Lattice gas on the Shastry–Sutherland lattice, with V₁, V₂, V₃ and V₅

The infinite Shastry–Sutherland lattice has sites (1,−2), (−2,−1), (2,1), (−1,2), repeated with periods (6,0) and (0,6), with metric R² = x² + y². Each site has an occupation n = 0 or 1, and H = Σ V nᵢnⱼ, counting each pair once, with couplings labelled by symmetry class.

class | R² | example | pairs per site
1 | 8 | (4,−1) to (2,1) | 1/2
2 | 10 | (2,1) to (−1,2) | 2
3 | 20 | (−2,−1) to (2,1) | 1
5 | 34 | (1,−2) to (−4,1) | 2

Bound the least energy per site E₀ at each density θ from 0 to 1/2, for (V₁, V₂, V₃, V₅) = (5, 4, 2, −1), (4, −3, 1, 1), (12, −4, 3, 4), (8, 8, 2, 1), (12, 5, 4, −1), (20, 13, 8, 4) and (12, 6, 11, 11).

With spatial averages θ = ⟨n⟩ and P = ⟨nᵢnⱼ⟩, the energy per site is E = (1/2)V₁P₁ + 2V₂P₂ + V₃P₃ + 2V₅P₅. An inequality that holds in every state of a small cluster can be averaged over all the cluster's symmetry images. That makes it a linear constraint on these moments in any configuration, periodic or not. Below, a, b, c, … are the values on a cluster's sites, in order, and brackets give the classes of their pairs. Coexisting domains of two structures attain the chord between their points (θ, E). Kanamori's method proves a chord to be E₀ by writing E minus the chord as a sum of nonnegative terms.

For (5, 4, 2, −1), E = (5/2)P₁ + 8P₂ + 2P₃ − 2P₅. A search of periodic cells suggests these structures, with moments (θ, P₁, P₂, P₃, P₅):
I: the empty lattice; (0, 0, 0, 0, 0); E = 0
II: particles only where y ≡ 1, 8 mod 12 (8-site cell); (1/4, 0, 0, 0, 1/8); E = −1/4
III: particles only where y ≡ 1, 5 mod 9 (12-site cell); (1/3, 0, 0, 1/6, 1/6); E = 0
IV: particles only where y ≡ 1, 4, 8, 11 mod 12 (8-site cell); (1/2, 1/4, 1/8, 1/4, 3/8); E = 11/8

On the triangle a (4,−1), b (−1,2), c (1,4) [bc in class 1; ab, ac in 5], the integer N = b+c−a has ⟨N⟩ = θ and ⟨N²⟩ = 3θ + 2P₁ − 4P₅, so N(N−1) ≥ 0 gives L₁ = θ + P₁ − 2P₅ ≥ 0.
Chord I–II is exact, as E + θ = L₁ + (3/2)P₁ + 8P₂ + 2P₃ ≥ 0.
On the square a (1,−2), b (−2,−1), c (2,1), d (−1,2) [ab, ac, bd, cd in 2; ad, bc in 3], N = a+b+c+d has ⟨N⟩ = 4θ and ⟨N²⟩ = 4θ + 8P₂ + 4P₃, so (N−1)(N−2) ≥ 0 gives L₂ = 1 − 4θ + 4P₂ + 2P₃ ≥ 0.
Chord II–III is exact, as E − (3θ − 1) = L₁ + L₂ + (3/2)P₁ + 4P₂ ≥ 0.
On (2,1), (−1,2), (1,4) [bc in 1; ab, ac in 2], (a+b+c−1)(a+b+c−2) ≥ 0 gives L₃ = 1 − 3θ + P₁ + 2P₂ ≥ 0.
On a (4,−1), b (2,1), c (−1,2), d (1,4) [ab, cd in 1; bc, bd in 2; ac, ad in 5], N = b+c+d−a has ⟨N⟩ = 2θ and ⟨N²⟩ = 4θ + 4P₂ − 4P₅, so N(N−1) ≥ 0 gives L₄ = θ + 2P₂ − 2P₅ ≥ 0.
Chord III–IV is exact, as E − ((33/4)θ − 11/4) = (3/4)L₁ + L₂ + (7/4)L₃ + (1/4)L₄ ≥ 0.

So at chemical potential μ the ground state has θ = 1/4 for −1 < μ < 3 and θ = 1/3 for 3 < μ < 33/4. A linear program at fixed θ also bounds E₀, starting from the range that the one-site moment leaves each term alone (Fréchet's inequalities). The table gives its bound at the θ of II, III and IV as larger clusters are admitted, and the worst gap there, relative to the 5/4 by which IV beats a random arrangement with the same θ, which has E = 21/8.

θ | 1/4 | 1/3 | 1/2 | gap
each term alone (Fréchet) | −1/2 | −2/3 | −1 | 190%
plus L on ≤ 3 sites | −1/4 | −1/3 | 1/4 | 90%
plus L on ≤ 4 sites | −1/4 | 0 | 11/8 | 0

For (4, −3, 1, 1), E = 2P₁ − 6P₂ + P₃ + 2P₅. The candidates are:
I: θ = 0, E = 0
V: particles only where y ≡ 1, 2 mod 9 (12-site cell); (1/3, 0, 1/6, 0, 0); E = −1
VI: particles only where y ≡ 1, 2, 4, 5 mod 12 (8-site cell); (1/2, 1/4, 3/8, 1/4, 1/8); E = −5/4

On (1,−2), (2,1), (−1,2) [ab, bc in 2; ac in 3], (a−b+c)(a−b+c−1) ≥ 0 gives L₅ = θ − 2P₂ + P₃ ≥ 0.
On the sites of L₃, (b+c−a)(b+c−a−1) ≥ 0 gives L₆ = θ + P₁ − 2P₂ ≥ 0.
Chord I–V is exact, as E + 3θ = L₅ + 2L₆ + 2P₅ ≥ 0.
On the sites of L₁, (a+b+c−1)(a+b+c−2) ≥ 0 gives L₇ = 1 − 3θ + P₁ + 2P₅ ≥ 0.
On the sites of L₄, N = a−b+c+d has ⟨N⟩ = 2θ and ⟨N²⟩ = 4θ − 4P₂ + 4P₅, so N(N−1) ≥ 0 gives L₈ = θ − 2P₂ + 2P₅ ≥ 0.
Chord V–VI is exact, as E − (−(3/2)θ − 1/2) = L₅ + (3/2)L₆ + (1/2)L₇ + (1/2)L₈ ≥ 0.
So θ = 1/3 for −3 < μ < −3/2. At θ = 1/2 the linear program's bound, with Fréchet's inequalities always kept, drops from −5/4 to −3/2 without L₅, −2 without L₆, −3/2 without L₇ and −3/2 without L₈. No other single L matters there.

For (12, −4, 3, 4), E = 6P₁ − 8P₂ + 3P₃ + 8P₅. The candidates are:
I: θ = 0, E = 0
V: θ = 1/3, E = −4/3
VII: particles only where x ≡ 2 mod 3 (4-site cell); (1/2, 0, 1/4, 0, 1/4); E = 0

Chord I–V is exact, as E + 4θ = 3L₅ + L₆ + 5P₁ + 8P₅ ≥ 0.
Chord V–VII is exact, as E − (8θ − 4) = 3L₅ + L₆ + 4L₇ + P₁ ≥ 0.
So θ = 1/3 for −4 < μ < 8.

For (8, 8, 2, 1), E = 4P₁ + 16P₂ + 2P₃ + 2P₅. The candidates are:
I: θ = 0, E = 0
VIII: particles only where x − y ≡ 1 mod 3 (4-site cell); (1/4, 0, 0, 0, 0); E = 0
III: θ = 1/3, E = 2/3
IX: particles only where x ≡ 0 mod 2 (4-site cell); (1/2, 1/2, 0, 1/2, 0); E = 3

Chord I–VIII is exact, as E = 4P₁ + 16P₂ + 2P₃ + 2P₅ ≥ 0.
On the sites of L₄, N = a+b+c+d has ⟨N⟩ = 4θ and ⟨N²⟩ = 4θ + 4P₁ + 4P₂ + 4P₅, so (N−1)(N−2) ≥ 0 gives L₉ = 1 − 4θ + 2P₁ + 2P₂ + 2P₅ ≥ 0.
Chord VIII–III is exact, as E − (8θ − 2) = L₂ + L₉ + 2P₁ + 10P₂ ≥ 0.
Chord III–IX is exact, as E − (14θ − 4) = L₂ + 2L₃ + L₉ + 6P₂ ≥ 0.
So θ = 1/4 for 0 < μ < 8 and θ = 1/3 for 8 < μ < 14. At θ = 1/2 the linear program's bound drops from 3 to 2 without L₂ and 5/2 without L₃. No other single L matters there.

For (12, 5, 4, −1), E = 6P₁ + 10P₂ + 4P₃ − 2P₅. The candidates are:
I: θ = 0, E = 0
II: θ = 1/4, E = −1/4
III: θ = 1/3, E = 1/3
VII: θ = 1/2, E = 2

Chord I–II is exact, as E + θ = L₁ + 5P₁ + 10P₂ + 4P₃ ≥ 0.
Chord II–III is exact, as E − (7θ − 2) = L₁ + 2L₂ + 5P₁ + 2P₂ ≥ 0.
Chord III–VII is exact, as E − (10θ − 3) = L₁ + 2L₂ + L₃ + 4P₁ ≥ 0.
So θ = 1/4 for −1 < μ < 7 and θ = 1/3 for 7 < μ < 10. At θ = 1/2 the linear program's bound drops from 2 to 3/2 without L₁. No other single L matters there.

For (20, 13, 8, 4), E = 10P₁ + 26P₂ + 8P₃ + 8P₅. The candidates are:
I: θ = 0, E = 0
VIII: θ = 1/4, E = 0
III: θ = 1/3, E = 8/3
VII: θ = 1/2, E = 17/2

Chord I–VIII is exact, as E = 10P₁ + 26P₂ + 8P₃ + 8P₅ ≥ 0.
Chord VIII–III is exact, as E − (32θ − 8) = 4L₂ + 4L₉ + 2P₁ + 2P₂ ≥ 0.
Chord III–VII is exact, as E − (35θ − 9) = 4L₂ + L₃ + 4L₉ + P₁ ≥ 0.
So θ = 1/4 for 0 < μ < 32 and θ = 1/3 for 32 < μ < 35. At θ = 1/2 the linear program's bound drops from 17/2 to 5 without L₂ and 67/8 without L₃. No other single L matters there.

For (12, 6, 11, 11), E = 6P₁ + 12P₂ + 11P₃ + 22P₅. The candidates are:
I: θ = 0, E = 0
VIII: θ = 1/4, E = 0
X: particles only at (−1,−16), (1,−14), (−7,−10), (−5,−8), (1,−8), (10,−7), (2,−5), (8,−5), (−13,−4), (−11,−2), (−5,−2), (1,−2), (16,−1), (2,1), (8,1), (14,1), (−11,4), (−5,4), (1,4), (−8,5), (−2,5), (8,7), (14,7), (5,8), (11,8), (17,8), (−2,11), (4,11), (5,14), (11,14), (4,17), (5,20), with periods (18,−18), (24,24) (96-site cell); (1/3, 5/48, 1/12, 0, 0); E = 13/8
XI: particles only where y ≡ 1, 2, 8, 10 mod 15 (20-site cell); (2/5, 1/5, 1/10, 1/10, 0); E = 7/2
VII: θ = 1/2, E = 17/2

Chord I–VIII is exact, as E = 6P₁ + 12P₂ + 11P₃ + 22P₅ ≥ 0.
On a (1,−2), b (−2,−1), c (−4,1), d (2,1), e (−1,2), f (5,2), g (1,4), k (−2,5), l (4,5), m (2,7), add these lines, whose means follow the arrows:
  2k − (b + c + l + m) − 3(a + e + f + g) → −14θ
  2eg → 2P₁
  ab + ad + ce + df + fl + gm → 6P₂
  2(ae + fg) + bd + ck + dl + km → 8P₃
  2(ac + cg + em + fm) + bg + el → 10P₅
  2af − 2dk → 0, in a further class 4, with R² = 32
  2(ag + ef) − (bk + cd + dm + kl) → 0, in a further class 6, with R² = 36
  al + bf − (ak + fk) → 0, in a further class 7, with R² = 58
Over 2¹⁰ states the least sum is −4, so L₁₀ = 2 − 7θ + P₁ + 3P₂ + 4P₃ + 5P₅ ≥ 0.
Chord VIII–X is not proved: E − ((39/2)θ − 5) = (5/4)L₂ + (11/4)L₉ + (1/2)L₁₀ + (13/2)P₃ + 14P₅ ≥ 0 falls 1/8 short, at moments (1/3, 1/12, 1/12, 0, 0) for which no structure was found.
On a (4,−7), b (5,−4), c (1,−2), d (7,−2), e (4,−1), f (10,−1), g (−4,1), k (2,1), l (−1,2), m (5,2), o (1,4), p (2,7), add:
  −(c + m) − 2(b + d + e + k + l + o) → −14θ
  2ek + bd + lo → 4P₁
  be + de + kl + ko → 4P₂
  bc + cl + dm + mo → 4P₃
  ac + ad + bf + bk + cg + dk + el + eo + fm + go + lp + mp → 12P₅
  bl + do − (af + gp) → 0, in a further class 9, with R² = 72
Over 2¹² states the least sum is −4, so L₁₁ = 2 − 7θ + 2P₁ + 2P₂ + 2P₃ + 6P₅ ≥ 0.
Chord X–XI is not proved: E − ((225/8)θ − 63/8) = (9/8)L₂ + (3/4)L₁₀ + (21/8)L₁₁ + (1/2)P₃ + (5/2)P₅ ≥ 0 falls 1/8 short, at moments (1/3, 1/12, 1/12, 0, 0) for which no structure was found.
On (−2,−1), (2,1), (1,4) [bc in 2; ab in 3; ac in 5], (a+b+c−1)(a+b+c−2) ≥ 0 gives L₁₂ = 1 − 3θ + P₂ + P₃ + P₅ ≥ 0.
Chord XI–VII is exact, as E − (50θ − 33/2) = (1/2)L₂ + 6L₇ + 10L₁₂ ≥ 0.
At θ = 2/5 the linear program's bound drops from 7/2 to 17/5 without L₁₂. No other single L matters there.

The searches whose results were kept took 1 s.